Ising model on the half-garnet lattice, with J₁, J₂, J₄ and J₄′

The infinite half-garnet lattice has sites (3,0,−2), (2,1,0), (−2,3,0), (0,2,1), (1,0,2), (0,−2,3), repeated with periods (4,4,4), (4,−4,4) and (−4,4,4), with metric R² = x² + y² + z². Each site has a spin σ = ±1, and H = Σ J σᵢσⱼ, counting each pair once, with couplings labelled by symmetry class.

class | R² | example | pairs per site
1 | 6 | (2,1,0) to (0,2,1) | 2
2 | 20 | (2,1,0) to (−2,3,0) | 2
4 | 38 | (6,3,0) to (1,0,2) | 4
4′ | 38 | (−6,1,0) to (0,2,1) | 2

Bound the ground-state energy per site, E₀, for (J₁, J₂, J₄, J₄′) = (−6, 5, −1, 2), (−10, 6, 2, 1), (−5, 3, 1, 2) and (−5, 1, 1, 1).

With spatial averages C = ⟨σᵢσⱼ⟩, the energy per site is E = 2J₁C₁ + 2J₂C₂ + 4J₄C₄ + 2J₄′C₄′. An inequality that holds in every state of a small cluster can be averaged over all the cluster's symmetry images. That makes it a linear constraint on these moments in any configuration, periodic or not. Below, a, b, c, … are the values on a cluster's sites, in order, and brackets give the classes of their pairs. Each step adds a constraint that the last optimum violates, and minimizes E again. The steps were picked from a wider search, with the final certificate known.

For (−6, 5, −1, 2), E = −12C₁ + 10C₂ − 4C₄ + 4C₄′. Term by term, E ≥ −30 at the moments (C₁, C₂, C₄, C₄′) = (1, −1, 1, −1).
On the triangle a (2,1,0), b (−2,3,0), c (0,2,1) [ac, bc in class 1; ab in 2], ⟨(a+b−c)²⟩ = 3 − 4C₁ + 2C₂ ≥ 1, as the sum is odd, so L₁ = 1 − 2C₁ + C₂ ≥ 0. It was −2 at the last optimum; now linear programming gives E ≥ −18 at (0, −1, 1, −1).
On the triangle a (6,3,0), b (0,2,1), c (1,0,2) [bc in 1; ac in 4; ab in 4′], (a+b−c)² ≥ 1 gives L₂ = 1 − C₁ − C₄ + C₄′ ≥ 0. It was −1; now E ≥ −14 at (0, −1, 1, 0).
On (2,1,0), (6,3,0), (1,0,2) [ac in 1; ab in 2; bc in 4], (a+b−c)² ≥ 1 gives L₃ = 1 − C₁ + C₂ − C₄ ≥ 0. It was −1, but (0, −1, 0, −1) still reaches −14.
On (2,1,0), (6,3,0), (0,2,1) [ac in 1; ab in 2; bc in 4′], (a+b+c)² ≥ 1 gives L₄ = 1 + C₁ + C₂ + C₄′ ≥ 0. It was −1; now E ≥ −58/5 at (1/5, −3/5, 1/5, −3/5).
On a (6,3,0), b (0,2,1), c (0,6,3), d (6,5,4), e (3,0,6) [ad, bc in 2; be, de in 4; ab, cd in 4′; ac, ae, bd, ce in a further class 7″, with R² = 54], ⟨(a+b+c+d−e)²⟩ = 5 + 4C₂ − 4C₄ + 4C₄′ ≥ 1, so L₅ = 1 + C₂ − C₄ + C₄′ ≥ 0. It was −2/5; now E ≥ −10 at (1/3, −1/3, 1/3, −1/3).
The certificate is E + 10 = 6L₁ + 4L₅, in which no term is negative. From above, a search of periodic cells suggests σ = −1 only where x + y − z ≡ 3 mod 4 (6-site cell). Per cell 6 of 12, 12 of 12, 12 of 24 and 6 of 12 pairs are antiparallel, and the moments are (0, −1, 0, 0), so E₀ = −10.
Relative to the ordering energy (a uniformly random configuration’s energy minus this one’s), 10, the gap went 200%, 80%, 40%, 40%, 16%, 0, and dropping one constraint reopens it to 120% (L₁) or 16% (L₅).

For (−10, 6, 2, 1), E = −20C₁ + 12C₂ + 8C₄ + 2C₄′. With L₁ to L₅, E ≥ −62/3 at (1/3, −1/3, −1, −1).
On (3,0,−2), (−2,3,0), (0,−2,3) [all pairs in class 4], (a+b+c)² ≥ 1 gives L₆ = 1 + 3C₄ ≥ 0. It was −2; now E ≥ −46/3 at (1/3, −1/3, −1/3, −1).
On a (5,4,−2), b (3,0,−2), c (1,0,2), d (0,6,3), e (6,5,4) [ab, bc in 2; cd, de, ea in 4′], one of a ≠ b, b ≠ c, c ≠ d, d ≠ e, e ≠ a must fail. Their failure rates obey 2(1 + C₂)/2 + 3(1 + C₄′)/2 ≥ 1, or L₇ = 3 + 2C₂ + 3C₄′ ≥ 0. It was −2/3; now E ≥ −226/15 at (1/5, −3/5, −1/3, −3/5).
On (−6,1,0), (0,2,1), (−1,−4,2) [ab, bc in 4′; ac in a further class 7′, with R² = 54], (a+b+c)² ≥ 1 gives 1 + 2C₄′ + C₇′ ≥ 0. On (6,3,0), (0,2,1), (4,−2,5) [ab in 4′; bc in a further class 5, with R² = 48; ac in 7′], (a+b−c)² ≥ 1 gives 1 + C₄′ − C₅ − C₇′ ≥ 0. On a (2,−1,−4), b (2,1,0), c (6,3,0), d (0,2,1), e (1,0,2) [bd, be, de in 1; ab, bc in 2; ad, ce in 4; ae, cd in 4′; ac in 5], ⟨(a+b+c+d+e)²⟩ = 5 + 6C₁ + 4C₂ + 4C₄ + 4C₄′ + 2C₅ ≥ 1, so 2 + 3C₁ + 2C₂ + 2C₄ + 2C₄′ + C₅ ≥ 0. Adding these three cancels C₅ and C₇′ and leaves L₈ = 4 + 3C₁ + 2C₂ + 2C₄ + 5C₄′ ≥ 0. It was −4/15; now E ≥ −15 at (1/6, −2/3, −1/3, −1/2).
The certificate is E + 15 = (43/4)L₁ + (3/4)L₄ + (5/2)L₆ + (1/4)L₈. Take σ = −1 only at (3,0,−10), (4,2,−9), (3,0,−2), (4,2,−1), (2,1,0), (−10,3,0), (14,3,0), (0,2,1), (1,0,2), (0,2,9), (1,0,10), with periods (4,4,4), (4,−4,4), (16,0,−16) (24-site cell). Per cell 20 of 48, 40 of 48, 64 of 96 and 36 of 48 pairs are antiparallel, which matches the optimum, so E₀ = −15.
Relative to the ordering energy, 15, the gap went 38%, 2.2%, 0.44%, 0, and dropping one constraint reopens it to 82% (L₁), 1.3% (L₄), 33% (L₆) or 0.44% (L₈). In this structure (2,1,8) and (2,1,24) and their periodic copies can each change at no cost, and no two share a term, so the residual entropy is at least (1/12) ln 2 per site.

For (−5, 3, 1, 2), E = −10C₁ + 6C₂ + 4C₄ + 4C₄′. With L₁ to L₈, E ≥ −10 at (4/9, −1/9, −1/3, −8/9).
On a (4,−2,−3), b (6,3,0), c (0,2,1), d (−1,−4,2), e (−2,−3,−4) [ab in 4; bc, cd, de, ea in 4′], one of a ≠ b, b ≠ c, c ≠ d, d ≠ e, e ≠ a must fail. Their failure rates obey (1 + C₄)/2 + 4(1 + C₄′)/2 ≥ 1, or L₉ = 3 + C₄ + 4C₄′ ≥ 0. It was −8/9; now E ≥ −66/7 at (2/7, −3/7, −1/3, −2/3).
On (−6,1,0), (0,2,1), (−1,−4,2) [ab, bc in 4′; ac in 7′], (a+b+c)² ≥ 1 gives 1 + 2C₄′ + C₇′ ≥ 0. On (6,3,0), (0,2,1), (4,−2,5) [ab in 4′; bc in 5; ac in 7′], (a+b−c)² ≥ 1 gives 1 + C₄′ − C₅ − C₇′ ≥ 0. On a (3,0,−2), b (2,1,0), c (−2,3,0), d (0,2,1), e (2,−1,4) [ab, bd, cd in 1; bc, be in 2; ad, de in a further class 3, with R² = 22; ac in 4; ae in 4′; ce in 5], ⟨(a+b+c−d+e)²⟩ = 5 − 2C₁ + 4C₂ + 2C₄ + 2C₄′ − 4C₃ + 2C₅ ≥ 1, so 2 − C₁ + 2C₂ + C₄ + C₄′ − 2C₃ + C₅ ≥ 0. On a (3,0,−2), b (4,2,−1), c (2,1,0), d (−2,3,0), e (−1,4,2), f (0,−2,3), g (2,−1,4) [ab, ac, bc, de, fg in 1; cd, cg in 2; ce, cf in 3; ad, af, be, bg, df, eg in 4; ag, bd, ef in 4′; ae, bf, dg in 5], ⟨(a+b+c+d+e+f+g)²⟩ = 7 + 10C₁ + 4C₂ + 12C₄ + 6C₄′ + 4C₃ + 6C₅ ≥ 1, so 3 + 5C₁ + 2C₂ + 6C₄ + 3C₄′ + 2C₃ + 3C₅ ≥ 0. Adding these four with weights 4, 4, 1 and 1 cancels C₃, C₅ and C₇′ and leaves L₁₀ = 13 + 4C₁ + 4C₂ + 7C₄ + 16C₄′ ≥ 0. It was −4/7; now E ≥ −28/3 at (1/3, −1/3, −1/3, −2/3).
The certificate is E + 28/3 = (16/3)L₁ + (5/6)L₆ + (1/3)L₉ + (1/6)L₁₀. Take σ = −1 only at (1,0,−6), (0,−2,−5), (2,−1,−4), (−3,4,−2), (−4,2,−1), (−6,1,0), (−2,3,0), (0,2,1), (1,0,2), (−1,4,2), (7,4,2), (2,−1,4), (6,5,4), (4,−2,5), (3,0,6), (4,2,7), (2,1,8), (0,2,9), with periods (8,0,−8), (0,8,−8), (8,8,8) (36-site cell). Per cell 24 of 72, 48 of 72, 96 of 144 and 60 of 72 pairs are antiparallel, which matches the optimum, so E₀ = −28/3.
Relative to the ordering energy, 28/3, the gap went 7.1%, 1.0%, 0, and dropping one constraint reopens it to 57% (L₁), 18% (L₆), 2.0% (L₉) or 1.0% (L₁₀). For general couplings the multipliers are (2J₂ − 2J₁)/3 on L₁, (8J₄ − J₁ − 2J₂ − J₄′)/6 on L₆, (3J₄′ − 4J₁ − 8J₂)/6 on L₉ and (J₁ + 2J₂)/6 on L₁₀. Varying J₄ alone, the proof holds for J₄ ≥ 3/8.

For (−5, 1, 1, 1), E = −10C₁ + 2C₂ + 4C₄ + 2C₄′. With L₁ to L₁₀, E ≥ −10 at (1, 1, −1/3, −1/3).
On the sites of L₄, (b+c−a)² ≥ 1 gives L₁₁ = 1 − C₁ − C₂ + C₄′ ≥ 0. It was −4/3; now E ≥ −22/3 at (1, 1, −1/3, 1).
On a (−1,4,−6), b (0,−2,−5), c (−2,−3,−4), d (2,−1,−4), e (−4,−2,−3), f (−3,−4,−2), g (−5,0,−2), k (3,0,−2), l (4,−6,−1), m (−4,2,−1), o (−2,−5,0), p (2,1,0), r (−2,3,0), s (0,2,1), t (−1,−4,2), u (1,0,2), v (0,−2,3), w (−6,−1,4), add these lines, whose means follow the arrows:
  −2(bd + dk + gm + mr + ot + tv) − 3(ce + cf + ef + ps + pu + su) − 5(bc + eg + fo + kp + rs + uv) → −60C₁
  3(bg + bo + bp + ck + er + fv + go + gs + kr + kv + ou + rv) + cm + df + ds + et + mu + pt → 42C₄
  ab + ar + ct + de + du + fm + gw + kl + lo + mp + st + vw → 12C₄′
  ag + ak + bl + lv + ow + rw − 2(cp + es + fu) → 0, in a further class 5′, with R² = 48
Over 2¹⁸ states the least sum is −46, so L₁₂ = 23 − 30C₁ + 21C₄ + 6C₄′ ≥ 0. It was −8; now E ≥ −78/11 at (29/66, −4/33, −3/11, −15/22).
On (−6,1,0), (0,2,1), (−1,−4,2) [ab, bc in 4′; ac in 7′], (a+b+c)² ≥ 1 gives 1 + 2C₄′ + C₇′ ≥ 0. On (6,3,0), (0,2,1), (4,−2,5) [ab in 4′; bc in 5; ac in 7′], (a+b−c)² ≥ 1 gives 1 + C₄′ − C₅ − C₇′ ≥ 0. On a (2,−1,−4), b (2,1,0), c (6,3,0), d (0,2,1), e (1,0,2) [bd, be, de in 1; ab, bc in 2; ad, ce in 4; ae, cd in 4′; ac in 5], ⟨(a−b+c+d+e)²⟩ = 5 − 2C₁ − 4C₂ + 4C₄ + 4C₄′ + 2C₅ ≥ 1, so 2 − C₁ − 2C₂ + 2C₄ + 2C₄′ + C₅ ≥ 0. Adding these three cancels C₅ and C₇′ and leaves L₁₃ = 4 − C₁ − 2C₂ + 2C₄ + 5C₄′ ≥ 0. It was −5/33; now E ≥ −106/15 at (2/5, −1/5, −1/3, −2/3).
The certificate is E + 106/15 = (58/25)L₁ + (1/25)L₉ + (13/75)L₁₂ + (4/25)L₁₃. Take σ = −1 only at (−1,−4,−6), (0,−2,−5), (−2,−3,−4), (−6,−1,−4), (−4,−2,−3), (−5,0,−2), (−3,4,−2), (−4,2,−1), (−10,−5,0), (−6,1,0), (−2,3,0), (0,−14,1), (0,2,1), (1,0,2), (−1,4,2), (7,4,2), (0,−2,3), (2,−1,4), (6,5,4), (4,−2,5), (3,0,6), (5,4,6), (4,2,7), (2,1,8), (6,3,8), (0,6,11), (1,0,18), with periods (8,0,−8), (0,8,−8), (12,12,12) (54-site cell). Per cell 30 of 108, 60 of 108, 132 of 216 and 90 of 108 pairs are antiparallel, and the moments are (4/9, −1/9, −2/9, −2/3), so −106/15 ≤ E₀ ≤ −62/9. The gap, (1/25)·(1/9) + (13/75)·1 = 8/45, comes from L₉ = 1/9 and L₁₂ = 1. The search did not close it.
Relative to the ordering energy, 62/9, the gap went 45%, 6.5%, 2.9%, 2.6%, and dropping one constraint widens it to 22% (L₁), 6.5% (L₁₂) or 2.9% (L₁₃). Dropping just L₉ costs nothing. The simpler choice of σ = −1 only where 2x − 3y + 2z ≡ 0, 1, 2, 3, 8, 9, 11, 12, 13, 14 mod 20 (30-site cell) has moments (2/5, −1/5, −4/15, −2/3), so the certificate's nonzero terms are L₉ = 1/15, L₁₂ = 7/5 and L₁₃ = 2/15, and it lies (1/25)·(1/15) + (13/75)·(7/5) + (4/25)·(2/15) = 4/15 above the lower bound.

The searches whose results were kept took 2 s.